Completing the square for H₇⁶⁺ as a centred trigonal antiprism

Nucleus 1 (charge 1) is at (0,0,0); nuclei 2–4 (charge 1) are at height z = 1.5, 1.5 from the z axis, at azimuths 0°, 120° and 240°; nuclei 5–7 (charge 1) are at height z = −1.5, 1.5 from the z axis, at azimuths 60°, 180° and 300°. They are held fixed. An electron in ℝ³, at distances r₁, …, r₇ from them, has H = −½Δ − 1/r₁ − … − 1/r₇ in atomic units. We bound its ground energy E from below by an inequality that holds point by point.

Bounds are rounded outwards (lower ones down, upper ones up). Gaps, and the percentages of them closed, come from the printed numbers.

For any real vector field F, ‖∇ψ + Fψ‖² ≥ 0 shows that E is at least the infimum of W = V + ½div F − ½|F|², V being H's potential. With unit vectors uᵢ pointing away from the nuclei, div uᵢ = 2/rᵢ. So F = u₁ + u₂ + u₃ + u₄ + u₅ + u₆ + u₇ cancels V exactly, but reaches |F| = 7 far away and proves only E ≥ −24.5.

The point group D₃d makes the sites within {2–7} equivalent. The distances are
site | to 1 | to 2 | to 3 | to 4 | to 5 | to 6 | to 7
1 | 0 | 2.12 | 2.12 | 2.12 | 2.12 | 2.12 | 2.12
2 | 2.12 | 0 | 2.60 | 2.60 | 3.35 | 4.24 | 3.35

Keep those cusps but let F = Σ fᵢuᵢ weaken with tᵢ = rᵢ/(rᵢ + 2.5). Then V + ½div F = Σ [(fᵢ − Zᵢ)/rᵢ + ½uᵢ·∇fᵢ], Zᵢ being the charges. Tuning the coefficients, and then searching among round ones nearby, gives
f₁ = 1 − t₁ + t₁² + t₁(t₂+t₃+t₄+t₅+t₆+t₇),
f₂ = 1 − 2t₂ − 2.5t₂² + 0.5t₂(t₃+t₄) + 1.5t₂t₆,
and the others by symmetry. Far away every t is 1, so Σ fᵢ = 7 + 6×(−1) = 1 and W = −0.5. At some nearer points, in floating point, with W from the two rounded columns before it:
point | all tᵢ | all fᵢ | V + ½div F | ½F² | W
midway 1–2 | 0.30 0.30 0.46 0.46 0.51 0.56 0.51 | 1.62 0.57 0.08 0.08 −0.05 −0.37 −0.05 | −2.893 | 0.240 | −3.133
midway 2–3 | 0.40 0.34 0.34 0.47 0.55 0.59 0.59 | 1.92 0.47 0.47 0.05 −0.15 −0.41 −0.41 | −2.679 | 0.573 | −3.252
midway 2–5 | 0.34 0.40 0.50 0.55 0.40 0.55 0.50 | 1.77 0.34 −0.01 −0.29 0.34 −0.29 −0.01 | −2.633 | 0.814 | −3.447
2.5 beyond 2, seen from the centroid | 0.65 0.50 0.65 0.65 0.69 0.73 0.69 | 3.30 0.25 −0.30 −0.30 −0.41 −0.74 −0.41 | −1.253 | 1.148 | −2.401
At a nucleus W stays finite, but can depend on the direction of approach: −3.35 at 1 and −3.04 ± 0.39 at 2. The lowest value that a search finds is −3.484, at the distances 1.3, 3.0, 1.8, 3.0, 1.8, 1.8, 3.0 from the nuclei. Points prove nothing between them, so interval arithmetic covers space, up to symmetry, with about 30000 boxes, and proves W ≥ −3.49 in all of them and beyond. Hence E ≥ −3.49.

W is concave in the coefficients, so tuning them is a convex problem. The proved floors below come from unrounded coefficients, tuned with a penalty on their size and a margin far away to spare boxes; the last column is the optimum without those, on sample points and uncertified. If ten million boxes give no proof, the penalty is raised, and the table counts only the last try. Gaps are measured from the top of −3.3047 ≤ E ≤ −3.3030, which 18 Sturmian shells give in 2.0 s.
terms in fᵢ | coefficients | E ≥ | gap/(−E) | boxes | time | optimum
tᵢ | 2 | −4.54 | 37% | 2000 | 0.2 s | −4.49
up to tᵢ² | 4 | −4.1 | 24% | 300000 | 0.6 s | −4.08
up to tᵢ⁴ | 8 | −3.54 | 7.2% | 20000 | 0.3 s | −3.52
up to tᵢ², tᵢtⱼ | 9 | −3.39 | 2.6% | 4000000 | 18 s | −3.365
up to tᵢ³, tᵢtⱼ | 11 | −3.369 | 2.0% | 7000000 | 35 s | −3.363
up to tᵢ⁴, tᵢtⱼ, tᵢ²tⱼ, tᵢtⱼ² | 23 | −3.324 | 0.64% | 4000000 | 23 s | −3.311

From the optimum −4.08, two more powers of tᵢ close 72% of the gap, and the products tᵢtⱼ instead close 92%. Leaving out one product and its symmetric partners lowers the optimum −3.365 to −3.432 for t₁t₂ (2.12 apart), but widens the fourth row's optimal gap by under a fifth for t₂t₃ (2.60 apart), t₂t₅ (3.35 apart) or t₂t₆ (4.24 apart).